The magnetization curve of the spin-(1, ½, ½, 1) Heisenberg chain of linked squares

Each cell n ∈ ℤ has spins aₙ, bₙ, cₙ and dₙ of lengths 1, ½, ½ and 1 (ħ = 1), and

H = H₀ − h Sᶻ_total, with H₀ = Σₙ [aₙ·bₙ + aₙ·cₙ + bₙ·dₙ + cₙ·dₙ + 0.25 dₙ·aₙ₊₁].

Bound M, the ground state's Sᶻ per cell, for h ≥ 0.

Bounds on energies, M and h are rounded outwards (lower ones down, upper ones up). Widths come from the printed bounds.

Let e(h) be the ground-state energy per cell. At h = 1.75, the translates of

K = a₂·b₂ + a₂·c₂ + b₂·d₂ + c₂·d₂ + 0.125 d₁·a₂ + 0.125 d₂·a₃ − 1.6 aᶻ₂ − 0.15 aᶻ₃ − 1.75 bᶻ₂ − 1.75 cᶻ₂ − 0.1 dᶻ₁ − 1.65 dᶻ₂

add up to H. The lowest sectors of K begin at −4.590 for total Sᶻ = 0 (70 states), −4.647 for 1 (61), −4.667 for 2 (40) and −4.666 for 3 (19). So e(1.75) ≥ −4.667.

Below, L ≤ e comes in the same way from clusters of up to nine spins, with optimized weights. These are separate certificates, which are not printed, and L(1.75) = −4.6418 improves on the bound from K. A matrix-product state with ⟨H₀⟩ ≤ ε and magnetization m (both rounded safely) gives e ≤ U = ε − hm, rounded up. Reversing all spins shows that M ≥ 0 for h > 0. A ground state at h is a trial state at h′, so (h′ − h)M ≤ U(h) − L(h′), and the best h′ on each side gives the last column. A cluster certificate proves M = 3 for h > 3.187.

h | ε | m | U | L | proved M
0 | −3.2408 | 0 | −3.2408 | −3.266 | within ±0.24
0.25 | −3.191 | 0.2919 | −3.2639 | −3.3 | 0 to 0.61
0.5 | −3.0151 | 0.759 | −3.3946 | −3.414 | 0.37 to 0.99
0.75 | −2.8839 | 1 | −3.6339 | −3.6399 | 0.87 to 1.01
1 | −2.8839 | 1 | −3.8839 | −3.8871 | 0.976 to 1.010
1.25 | −2.8839 | 1 | −4.1339 | −4.1369 | 0.988 to 1.016
1.5 | −2.8839 | 1 | −4.3839 | −4.3885 | 0.993 to 1.032
1.75 | −2.8839 | 1 | −4.6339 | −4.6418 | 0.99 to 1.17
2 | −2.124 | 1.3919 | −4.9078 | −4.924 | 1.06 to 1.76
2.25 | −0.8417 | 2 | −5.3417 | −5.346 | 1.67 to 2.01
2.5 | −0.8417 | 2 | −5.8417 | −5.844 | 1.982 to 2.012
2.75 | −0.8417 | 2 | −6.3417 | −6.3445 | 1.991 to 2.023
3 | −0.4039 | 2.1463 | −6.8428 | −6.8474 | 1.99 to 2.63
3.25 | 2.25 | 3 | −7.5 | −7.5 | 3

The trial energy −2.8839 − h exceeds L(0.75) by at most 0.006 and L(1.75) by at most 0.0079, so 1 − 0.006/(h − 0.75) ≤ M ≤ 1 + 0.0079/(1.75 − h) in between. For 1 ≤ h ≤ 1.5, this keeps M within 0.976 to 1.032, where 1 is 1/3 of saturation. The trial state at h = 0.75 has, averaged over n, ⟨aᶻₙ⟩ = 0.695, ⟨bᶻₙ⟩ = −0.195, ⟨cᶻₙ⟩ = −0.195, ⟨dᶻₙ⟩ = 0.695, ⟨aₙ·bₙ⟩ = −0.743, ⟨aₙ·cₙ⟩ = −0.743, ⟨bₙ·dₙ⟩ = −0.743, ⟨cₙ·dₙ⟩ = −0.743 and ⟨dₙ·aₙ₊₁⟩ = 0.346.

The trial energy −0.8417 − 2h exceeds L(2.25) by at most 0.0043 and L(3) by at most 0.0057, so 2 − 0.0043/(h − 2.25) ≤ M ≤ 2 + 0.0057/(3 − h) in between. For 2.375 ≤ h ≤ 2.625, this keeps M within 1.965 to 2.016, where 2 is 2/3 of saturation. The trial state at h = 2.25 has, averaged over n, ⟨aᶻₙ⟩ = 0.813, ⟨bᶻₙ⟩ = 0.187, ⟨cᶻₙ⟩ = 0.187, ⟨dᶻₙ⟩ = 0.813, ⟨aₙ·bₙ⟩ = −0.246, ⟨aₙ·cₙ⟩ = −0.246, ⟨bₙ·dₙ⟩ = −0.246, ⟨cₙ·dₙ⟩ = −0.246 and ⟨dₙ·aₙ₊₁⟩ = 0.563.

At h = 1.25, the rows 0.75 and 1.75 give (−3.6399 + 4.1339)/0.5 ≤ M ≤ (−4.1339 + 4.6418)/0.5. That interval depends on the cluster (a run of sites in the order a₁, b₁, c₁, d₁, a₂, …) as follows.

best of up to three clusters of each length, by the sum of both L | L(0.75) | L(1.75) | M(1.25) | width, as a part of saturation | time
a₁…a₂ | −3.668 | −4.682 | 0.93 to 1.10 | 5.7% | 0.09 s
a₁…b₂ | −3.668 | −4.681 | 0.93 to 1.10 | 5.7% | 0.2 s
c₁…a₃ | −3.655 | −4.66 | 0.957 to 1.053 | 3.2% | 0.5 s
a₁…d₂ | −3.647 | −4.647 | 0.973 to 1.027 | 1.8% | 0.8 s
first table (up to 9 spins) | −3.6399 | −4.6418 | 0.988 to 1.016 | 0.93% | 3 s

The rounded table can't prove an exactly flat plateau, but it limits how wide one can be. A state of magnetization M has ⟨H₀⟩ ≥ L + hM for every row of the first table. To be a ground state it must lie at or below every trial energy, which is possible only between the fields listed here for chosen values of M.

M | ⟨H₀⟩ ≥ | lowest h | highest h
0 | −3.266 | 0 | (−3.191 + 3.266)/0.2919 ≤ 0.26
1 | −2.8869 | (−2.8869 + 3.0151)/(1 − 0.759) ≥ 0.53 | (−2.124 + 2.8869)/(1.3919 − 1) ≤ 1.95
2 | −0.844 | (−0.844 + 2.124)/(2 − 1.3919) ≥ 2.10 | (−0.4039 + 0.844)/(2.1463 − 2) ≤ 3.01